The transverse-field Ising model on a 10-site fragment of the face-centred cubic lattice, at Γ = 1

With Pauli matrices on 10 sites, H = C − Γ Σ Xᵢ and C = Σ J ZᵢZⱼ over 15 bonds:
J = 2 on 2–7, 3–5, 3–8, 4–6, 4–10, 5–8, 6–10
J = 1 on 1–2, 5–7, 6–7
J = −1 on 2–5, 2–6, 5–9, 6–9, 7–9
Bound the lowest energy E₀.

Bounds are rounded outwards (lower ones down, upper ones up), and the values g(b) are rounded down before they are summed. Errors come from the printed bounds.

C is least, −12, in 18 configurations, such as {2,5,6,9} down, which frustrates 3–8, 4–10, 7–9. So −12 − 10×1 = −22 ≤ E₀ ≤ −12. Give each site half of its bonds' energy, of size at most ½Σ|J|. Xᵢ anticommutes with that, so E₀ ≥ −√(1² + 0.5²) − √(1² + 1.5²) − 4×√(1² + 2²) − 2×√(1² + 2.5²) − 2×√(1² + 3.5²) ≥ −24.531. That ignores frustration. Sharing out only 0.25C, and bounding the rest by C's minimum, E₀ ≥ −0.75×12 − √(1² + 0.125²) − √(1² + 0.375²) − 4×√(1² + 0.5²) − 2×√(1² + 0.625²) − 2×√(1² + 0.875²) ≥ −20.564.

No off-diagonal element is positive, so E₀ ≥ min Hψ/ψ over configurations, for any ψ > 0 (Barta). Take ψ = r^(C/2) with r = 0.744. If flipping site i raises C by 2bᵢ, then Hψ/ψ = Σ g(bᵢ) with g(b) = −b/2 − 0.744ᵇ, which is at least −3.627 at b = 7, −2.728 at 5, −2.307 at 4, −1.912 at 3, −1.244 at 1, −1 at 0, −0.845 at −1, −0.929 at −3, −1.264 at −4, −1.887 at −5, −4.425 at −7. The worst configuration at each value of C:
C | configurations | down spins of the worst | Hψ/ψ
−12 | 18 | {2,5,6,9} | 2g(7) + g(5) + g(3) + 2g(1) + 4g(0) ≥ −18.382
−10 | 36 | {1,2,5,6,9} | 2g(7) + 2g(3) + g(1) + 4g(0) + g(−1) ≥ −17.167
−8 | 54 | {1,2,5,6} | 3g(5) + g(3) + 4g(0) + 2g(−1) ≥ −15.786
−6 | 108 | {1,3,4,6,7,8} | g(7) + g(4) + g(3) + 2g(1) + 3g(0) + g(−1) + g(−3) ≥ −15.108
−4 | 138 | {1,3,7,8} | g(7) + g(5) + g(3) + 2g(1) + 2g(0) + g(−1) + 2g(−4) ≥ −16.128
−2 | 132 | {2,3,5,6,8} | 3g(5) + g(1) + 2g(0) + g(−1) + g(−3) + 2g(−4) ≥ −15.73
0 | 126 | {2,5} | g(5) + 2g(3) + 2g(1) + 2g(0) + 2g(−4) + g(−5) ≥ −15.455
2 | 108 | {2,5,9} | g(7) + g(3) + 2g(1) + 2g(0) + g(−1) + 2g(−4) + g(−7) ≥ −17.825
4 | 86 | {1,2,5,9} | g(7) + 2g(1) + 2g(0) + 2g(−1) + 2g(−4) + g(−7) ≥ −16.758
6 | 76 | {1,7,9} | 2g(5) + g(1) + g(−1) + 2g(−3) + 4g(−4) ≥ −14.459
8 | 66 | {1,3…8} | g(4) + 2g(1) + g(0) + g(−1) + 2g(−3) + 2g(−4) + g(−7) ≥ −15.451
10 | 36 | {1,3,5,7,8} | g(3) + 2g(1) + 2g(−1) + 4g(−4) + g(−7) ≥ −15.571
12 | 14 | {3,5,7,8} | 2g(1) + 3g(−1) + 4g(−4) + g(−7) ≥ −14.504
14 | 12 | {2,7,9} | 2g(1) + g(−1) + g(−3) + 4g(−4) + 2g(−5) ≥ −13.092
16 | 10 | {2,9} | 2g(1) + g(−1) + g(−3) + 4g(−4) + 2g(−7) ≥ −18.168
18 | 4 | {1,2,9} | 3g(−1) + g(−3) + 4g(−4) + 2g(−7) ≥ −17.37
So Barta's bound is E₀ ≥ −18.382.

The eigenvector certifies −16.45175 ≤ E₀ ≤ −16.45174. It has mean X ≈ 0.59, and weight ≈ 0.62 on the 18 minima of C. Optimized Barta and Rayleigh bounds, with sizes counted after symmetry, and errors from that upper end relative to the 4.45174 that it gains below −12:
  log ψ ∝ C (1 parameter): −18.374 (43%) and −15.937 (12%)
  a weight per bond (8 parameters): −17.128 (15%) and −16.295 (3.5%)
  + ZᵢZⱼ at distance 2 (15 parameters): −16.868 (9.4%) and −16.405 (1.0%)
  + all ZᵢZⱼ (19 parameters): −16.818 (8.2%) and −16.412 (0.89%)
  + any function of each bᵢ (30 parameters, 0.1 s): −16.531 (1.8%) and −16.4436 (0.18%)
Minimizing ⟨H⟩ subject only to ⟨O†O⟩ ≥ 0 needs no enumeration. It gives −17.254 (18%; 63 moments) with O spanned by 1 and single Paulis, −17.026 (13%; 132 moments) with bond ZZ too and −16.465 (0.30%; 696 moments, 0.3 s) with all bond strings.

The two simple lower bounds at other fields, each retuned, with wC shared out among the sites and the rest bounded by C's minimum:
Γ | w | anticommutation ≥ | r | Barta ≥ | E₀ ≤
0.25 | 0.05 | −14.16 | 0.6 | −13.39 | −12.81
3 | 0.8 | −37.68 | 0.867 | −34.84 | −32.57
10 | 1 | −102.73 | 0.9526 | −101.80 | −100.85